Two-electron density-matrix bounds for trisilane (H₃SiSiH₂SiH₃), (12e, 12o)

The model geometry is C2v, with these bond lengths in Å: Si1–Si2, Si2–Si3 2.31; Si1–H1, Si1–H2, Si3–H7, Si3–H8 1.47; Si1–H3, Si3–H6 1.46; Si2–H4, Si2–H5 1.47. Angles: Si3–Si2–Si1 116°, H4–Si2–Si1 109°, H3–Si1–Si2 114°, H1–Si1–Si2 112°. Dihedrals: H1–Si1–Si2–Si3 −59°, Si3–Si2–Si1–H3 180°, H4–Si2–Si1–H3 about −57°. H is the Coulomb Hamiltonian of 12 electrons in the 12 natural orbitals of a ¹A₁ CASSCF/def2-SVP solution, with 19 inner orbitals (8 a₁, 2 a₂, 3 b₁, 6 b₂) kept full. This finite model is defined by its integrals in double precision, and its lower bounds say nothing about the continuum.

Orbitals (C2v labels; main atomic weights):
1 (a₁): σ(Si–Si, Si–H); Si2 3s 51%, Si1/Si3 3p 20%
2 (b₂): σ(Si–Si, Si–H); Si2 3p 29%, Si1/Si3 3p 27%, Si1/Si3 3s 22%
3 (a₁): σ(Si1–H3, Si3–H6); H3/H6 1s 50%, Si1/Si3 3p 32%
4 (b₂): σ(Si–Si, Si–H); Si1/Si3 3p 43%, H3/H6 1s 37%
5 (a₁): σ(Si–Si, Si–H); Si2 3p 44%, H4/H5 1s 33%
6 (b₁): σ(Si2–H4, Si2–H5); H4/H5 1s 57%, Si2 3p 42%
7 (a₁): σ*(Si–Si, Si–H); Si1/Si3 3s 27%, H3/H6 1s 23%, Si1/Si3 3p 21%
8 (a₁): σ*(Si2–H4, Si2–H5); H4/H5 1s 40%, Si2 3s 26%, Si2 3p 17%
9 (b₁): σ*(Si2–H4, Si2–H5); Si2 3p 53%, H4/H5 1s 42%
10 (b₂): σ*(Si1–H3, Si3–H6); H3/H6 1s 37%, Si1/Si3 3p 30%
11 (b₂): σ*(Si–Si); Si2 3p 42%, Si1/Si3 3p 35%, non-valence 10%
12 (a₁): σ*(Si–Si, Si–H); Si1/Si3 3p 40%, Si2 3p 25%, non-valence 13%

The determinant Φ with occupations |222222000000⟩ lies at −871.1595 hartree. E is H's lowest singlet eigenvalue, in millihartree (mEh) from there, and −E will be called the correlation energy. How closely does each positivity condition bound E, and what does it forbid?

Energy bounds are rounded outwards (lower ones down, upper ones up). The gaps and percentages that follow come from the printed numbers, and are rounded down where marked ≥.

⟨H⟩ is linear in the one- and two-electron density matrices (the moments), so its minimum under conditions that every state obeys is a lower bound, here certified in interval arithmetic. The minimizing moments are called the optimum. With annihilators a, occupations n = a†a and their total N, ⟨B†B⟩ ≥ 0 for any linear combination B of monomials aa (D), a†a† (Q) or a†a (G). For aaa (T1) or a†aa (T2), the three-electron terms cancel in ⟨B†B + BB†⟩ ≥ 0. The moments are spin-invariant, and obey the sum rules ⟨X(N − 12)⟩ = ⟨XS_z⟩ = 0 for X = 1 or a†a. So the 12 electrons form 21 singlet and 45 triplet pairs, as do the 12 holes. The 1,710 distinct moments fill blocks of these sizes.
operators | A₁ | A₂ | B₁ | B₂
D, Q, spin 0 | 34 | 8 | 12 | 24
D, Q, spin 1 | 22 | 8 | 12 | 24
G, spin 0 | 56 | 16 | 24 | 48
G, spin 1 | 56 | 16 | 24 | 48
T1, spin 1/2 | 190 | 96 | 106 | 180
T1, spin 3/2 | 62 | 48 | 42 | 68
T2, spin 1/2 | 576 | 288 | 320 | 544
T2, spin 3/2 | 252 | 144 | 148 | 248

H couples Φ by V = 99 mEh to a function with occupations |222211011000⟩ that lies Δ = 1512 above it, so those two alone reach about Δ/2 − √(V² + Δ²/4) = −6.5. Full CI (58,096 ¹A₁ functions) gives a state Ψ with the leading weights |222222000000⟩ 0.945, |222211011000⟩ 0.0059, |222220002000⟩ 0.0035, |221122100100⟩ 0.0030, |222220020000⟩ 0.0025, |211222100100⟩ 0.0020 and occupations 1.987, 1.984, 1.981, 1.979, 1.979, 1.977, 0.026, 0.023, 0.020, 0.018, 0.013, 0.013. Ψ proves E ≤ −75.4796 and is numerically exact, so a lower bound's gap to that is its own slack. Among cheaper upper bounds, CISD (229 functions) gives −72.1, CISDT (1,659 functions) gives −72.3 and CISDTQ (7,454 functions) gives −75.413.

In the ladder, Pauli caps each spin orbital at one electron. An eigenvalue is the least value of a condition's mean square over B with coefficients of norm 1, and the last column has those below −10⁻⁵ of the next two conditions, at each optimum.
conditions | E ≥ | gap | gap over −E | seconds | eigenvalues
D | −6478 | 6402.5204 | 8482% | 2.0 | Q −3.3, G −17
D+Pauli | −4531 | 4455.5204 | 5903% | 2.2 | Q −1.0, G −9.5
DQ | −849 | 773.5204 | 1025% | 2.1 | G −4.4, T1 −0.50
DG | −94.37 | 18.8904 | 25% | 3.0 | Q −0.023, T1 −0.024
DQG | −90.66 | 15.1804 | 20% | 3.1 | T1 −0.0086, T2 −0.015
DQG+T1 | −79.34 | 3.8604 | 5.1% | 7.1 | T2 −0.0034
DQG+T2 | −75.6115 | 0.1319 | 0.17% | 78 | –
DQG+T1+T2 | −75.6115 | 0.1319 | 0.17% | 73 | –

D alone lets orbital 1 [σ(Si–Si, Si–H)] hold 4.12 electrons, and Pauli closes 30% of the D gap.

The D+Pauli optimum violates Q, for example on orbitals 2, 4 [σ(Si–Si, Si–H)]. For B = a†₂↑a†₄↓, B†B = (1−n₂↑)(1−n₄↓) = 1 − n₂↑ − n₄↓ + n₂↑n₄↓ has the mean 0.002 in Ψ, but −0.849 in that optimum. In all, Q closes 83% of the D+Pauli gap. Imposing this inequality alone gives E ≥ −4512, or 0.5% of the gain from Q. All of Q on these 2 orbitals gives E ≥ −4440, or 2.5% of that gain.

The DQ optimum violates G, for example on orbitals 4 [σ(Si–Si, Si–H)], 6 [σ(Si2–H4, Si2–H5)], 9 [σ*(Si2–H4, Si2–H5)] and 11 [σ*(Si–Si)]. Take B₁ = a†₄↑a₁₁↑ and B₂ = a†₆↓a₉↓.
rounded mean of | Ψ | DQ
B₁†B₁ = (1−n₄↑)n₁₁↑ = n₁₁↑ − n₄↑n₁₁↑ | 0.002 | 0.006
B₂†B₂ = (1−n₆↓)n₉↓ = n₉↓ − n₆↓n₉↓ | 0.006 | −0.012
B₁†B₂ = a†₁₁↑a₄↑a†₆↓a₉↓ = −a†₆↓a†₁₁↑a₉↓a₄↑ | 0.000 | −0.616
The last column's −0.012 for B₂ is already impossible, and the cross term makes it worse. For B = B₁ + B₂, ⟨B†B⟩ = 0.006 − 0.012 − 2×0.616 = −1.238, against 0.008 in Ψ. In all, G closes 98% of the DQ gap. Imposing this 2×2 block alone gains next to nothing. All of G on these 4 orbitals gives E ≥ −846, or 0.4% of the gain from G.

The DG optimum violates Q, for example on orbitals 3 [σ(Si1–H3, Si3–H6)] and 5 [σ(Si–Si, Si–H)]. Take B₁ = a†₃↑a†₃↓ and B₂ = a†₅↑a†₅↓.
rounded mean of | Ψ | DG
B₁†B₁ = (1−n₃↑)(1−n₃↓) = 1 − n₃↑ − n₃↓ + n₃↑n₃↓ | 0.0040 | 0.0058
B₂†B₂ = (1−n₅↑)(1−n₅↓) = 1 − n₅↑ − n₅↓ + n₅↑n₅↓ | 0.0037 | 0.0017
B₁†B₂ = a₃↓a₃↑a†₅↑a†₅↓ = a†₅↑a†₅↓a₃↓a₃↑ | 0.0007 | −0.0058
In the last column the cross term's size exceeds the Cauchy–Schwarz limit √(0.0058×0.0017) = 0.0031. For B = B₁ + B₂, ⟨B†B⟩ = 0.0058 + 0.0017 − 2×0.0058 = −0.0041, against 0.0091 in Ψ. In all, Q closes 20% of the DG gap. Imposing this 2×2 block alone gains next to nothing. All of Q on these 2 orbitals gains next to nothing.

The DQG optimum violates T1, for example on orbitals 1 [σ(Si–Si, Si–H)], 9 [σ*(Si2–H4, Si2–H5)] and 11 [σ*(Si–Si)]. For B = a₁₁↓a₉↑a₁↑ (braces are anticommutators), {B†, B} = n₁↑n₉↑n₁₁↓ + (1−n₁↑)(1−n₉↑)(1−n₁₁↓) = 1 − n₁↑ − n₉↑ − n₁₁↓ + n₁↑n₉↑ + n₁↑n₁₁↓ + n₉↑n₁₁↓ has the mean 0.0044 in Ψ, but −0.0012 in that optimum. In all, T1 closes 75% of the DQG gap. Imposing this inequality alone gains next to nothing. All of T1 on these 3 orbitals gives E ≥ −90.64, or 0.2% of the gain from T1.

The DQG optimum violates T2, for example on orbitals 1, 2, 4 [σ(Si–Si, Si–H)] and 9 [σ*(Si2–H4, Si2–H5)]. Take B₁ = a†₄↓a₉↓a₁↑ and B₂ = a†₂↓a₉↓a₁↑.
rounded mean of | Ψ | DQG
{B₁†, B₁} = n₁↑(1−n₄↓)n₉↓ + (1−n₁↑)n₄↓(1−n₉↓) = n₄↓ − n₁↑n₄↓ + n₁↑n₉↓ − n₄↓n₉↓ | 0.0046 | 0.0016
{B₂†, B₂} = n₁↑(1−n₂↓)n₉↓ + (1−n₁↑)n₂↓(1−n₉↓) | 0.0044 | 0.0005
{B₁†, B₂} = −[n₁↑n₉↓ − (1−n₁↑)(1−n₉↓)]a†₂↓a₄↓ = (1 − n₁↑ − n₉↓)a†₂↓a₄↓ | −0.0006 | −0.0026
In the last column the cross term's size exceeds the Cauchy–Schwarz limit √(0.0016×0.0005) = 0.0009. For B = B₁ + B₂, ⟨B†B + BB†⟩ = 0.0016 + 0.0005 − 2×0.0026 = −0.0031, against 0.0078 in Ψ. In all, T2 closes 99.1% of the DQG gap. Imposing this 2×2 block alone gains next to nothing. All of T2 on these 4 orbitals gives E ≥ −90.50, or 1.1% of the gain from T2.

T2 closes 97% of the DQG+T1 gap. Its eigenvalue −0.0034 at that optimum belongs to B = 0.24 a†₇↑a₁₀↑a₃↑ + 0.23 a†₇↓a₁₀↓a₃↑ − 0.22 a†₃↓a₄↓a₃↑ − 0.18 n₃↓a₄↑ + 0.18 n₁₀↑a₄↑ + …

The optima's moments, here and above, are uncertified. In this selection, n with no arrow counts both spins, and S is an orbital's spin.
rounded mean of | Ψ | DQG+T1+T2 | DQG+T1 | DQG | DQ
n₁ | 1.987 | 1.987 | 1.987 | 1.978 | 1.000
n₂ | 1.984 | 1.984 | 1.983 | 1.979 | 1.000
n₃ | 1.981 | 1.981 | 1.981 | 1.979 | 1.000
n₄ | 1.979 | 1.979 | 1.977 | 1.977 | 1.000
n₅ | 1.979 | 1.979 | 1.977 | 1.976 | 1.000
n₆ | 1.977 | 1.977 | 1.975 | 1.974 | 1.000
n₇ | 0.026 | 0.026 | 0.029 | 0.029 | 1.000
n₈ | 0.023 | 0.023 | 0.024 | 0.025 | 1.000
n₉ | 0.020 | 0.020 | 0.022 | 0.025 | 1.000
n₁₀ | 0.018 | 0.018 | 0.018 | 0.019 | 1.000
n₁₁ | 0.013 | 0.013 | 0.015 | 0.021 | 1.000
n₁₂ | 0.013 | 0.013 | 0.013 | 0.016 | 1.000
a†₉↑a†₉↓a₆↓a₆↑ | −0.060 | −0.060 | −0.063 | −0.067 | −0.212
a†₈↑a†₈↓a₆↓a₆↑ | −0.050 | −0.050 | −0.054 | −0.057 | 0.031
a†₁₀↑a†₁₀↓a₃↓a₃↑ | −0.039 | −0.039 | −0.040 | −0.040 | −0.114
S₈·S₉ | −0.006 | −0.006 | −0.005 | −0.004 | 0.017
S₅·S₆ | −0.005 | −0.005 | −0.005 | −0.005 | −0.085

So −75.6115 ≤ E ≤ −75.4796. CISD provably holds at least 72.1/90.66 ≥ 79.5% of the correlation energy by DQG, and 72.1/75.6115 ≥ 95.3% by DQG+T1+T2.